Slowest relaxation of a stirred mixture of 3 species

N particles react by
A + B ⇌ 2C, k = 9 forward, 1 back
A + C ⇌ 2B, k = 1 forward, 3 back
A + C ⇌ 2C, k = 3 forward, 1 back
at rates k·nn′/N, or k·n(n − 1)/N for like reactants. Bound the master equation's least nonzero decay rate Δ, over all compositions, as N → ∞.

All bounds are rounded outwards (lower ones down, upper ones up). The percentage width comes from the printed bounds.

Write dp/dt = −Hp/N. Detailed balance holds at A:B:C = 1:1:3, so H is similar to a sum of positive terms hᵢⱼ, one for each pair of particles. Two particles: H = [[9,0,0,−2], [0,4,−6,−2], [0,−1,6,0], [−9,−3,0,4]] on AB,AC,BB,CC; and H = 0 on any other pair. So a pair term has norm at most 11.665.

Upper bounds. The fractions obey a′ = −9ab − 4ac + 3b² + 2c², b′ = −9ab + 2ac − 6b² + c², c′ = 18ab + 2ac + 3b² − 3c². Near an equilibrium, linear observables are eigenfunctions up to an error of order 1/√N, so each nonzero eigenvalue x of the linearized dynamics is at least Δ. Among the species present, its matrix is minus the Jacobian. For absent species it is instead minus the rate matrix of one such particle in that background, which counts as lost when a reaction leaves two of them. For example, by composition A:B:C,
1:0:0 has [[0,0,0], [0,9,0], [0,0,4]], x(x − 4)(x − 9) = 0, so Δ ≤ 4.
1:1:3 has [[21,3,−8], [3,21,−8], [−24,−24,16]]/5, x(5x − 18)(x − 8) = 0, so Δ ≤ 18/5.

Lower bounds. H² sums products of pair terms that coincide (≥ 0), share one particle (T) or are disjoint (R ≥ 0). If T + tR ≥ κH for n particles and some fixed t, averaging over the n-subsets of N particles gives T + tR(n − 3)/(N − 3) ≥ κH(N − 2)/(n − 2). For large N the left side is at most H², so Δ ≥ κ/(n − 2). For n = 3, κ is the least generalized eigenvalue away from the zero mode. On the class of connected states on which H acts:
AAB,AAC,ABB,ABC,ACC,BBB,BBC,BCC,CCC: H = [[18,0,0,0,−2,0,0,0,0], [0,8,−6,0,−2,0,0,0,0], [0,−2,24,0,0,0,0,−2,0], [0,0,0,13,0,−18,0,−2,−6], [−18,−6,0,0,12,0,−6,0,−6], [0,0,0,−1,0,18,0,0,0], [0,0,0,0,−2,0,6,0,0], [0,0,−18,−3,0,0,0,4,0], [0,0,0,−9,−6,0,0,0,12]], T = [[162,0,0,0,−34,0,12,0,12], [0,32,−132,0,−24,0,12,12,12], [0,−44,384,0,2,0,0,−30,0], [0,0,0,120,24,−378,0,−18,−72], [−306,−72,18,36,144,0,−48,0,−96], [0,0,0,−21,0,216,0,0,6], [36,12,0,0,−16,0,6,0,6], [0,36,−270,−27,0,0,0,18,18], [108,36,0,−108,−96,162,18,18,114]], κ = −4.847
That proves nothing.

Lower bounds on Δ as n grows. Knabe's version uses only the n-particle gap ε and the pair term's norm, and the other columns are κ/(n − 2):
n | largest matrix | gap ε of H ≥ | Knabe (ε − 11.665)/(n − 2) | t = 0 | t = 1 | t = 100 | seconds
3 | 9 | 2.319 | none | fails (≈ −4.8) | fails (≈ −4.8) | fails (≈ −4.8) | 0.01
4 | 14 | 6.139 | none | fails (≈ −2.3) | fails (≈ −0.61) | 2.10 | 0.01
5 | 20 | 11.01 | none | fails (≈ −0.63) | 0.971 | 3.24 | 0.02
7 | 35 | 18.29 | 53/40 | 0.627 | 2.02 | 3.555 | 0.02
10 | 65 | 29.73 | 2.25 | 1.05 | 2.70 | 3.586 | 0.03
15 | 135 | 48.04 | 2.79 | 1.28 | 3.07 | 3.5925 | 0.07
25 | 350 | 84.16 | 3.15 | 1.43 | 3.30 | 3.5959 | 0.6

So 3.5959 ≤ Δ ≤ 18/5, a width of 0.11% of the upper bound. A worst state (uncertified) at n = 25, t = 100 has mean composition 21:21:58%, against 20:20:60% for the best equilibrium above.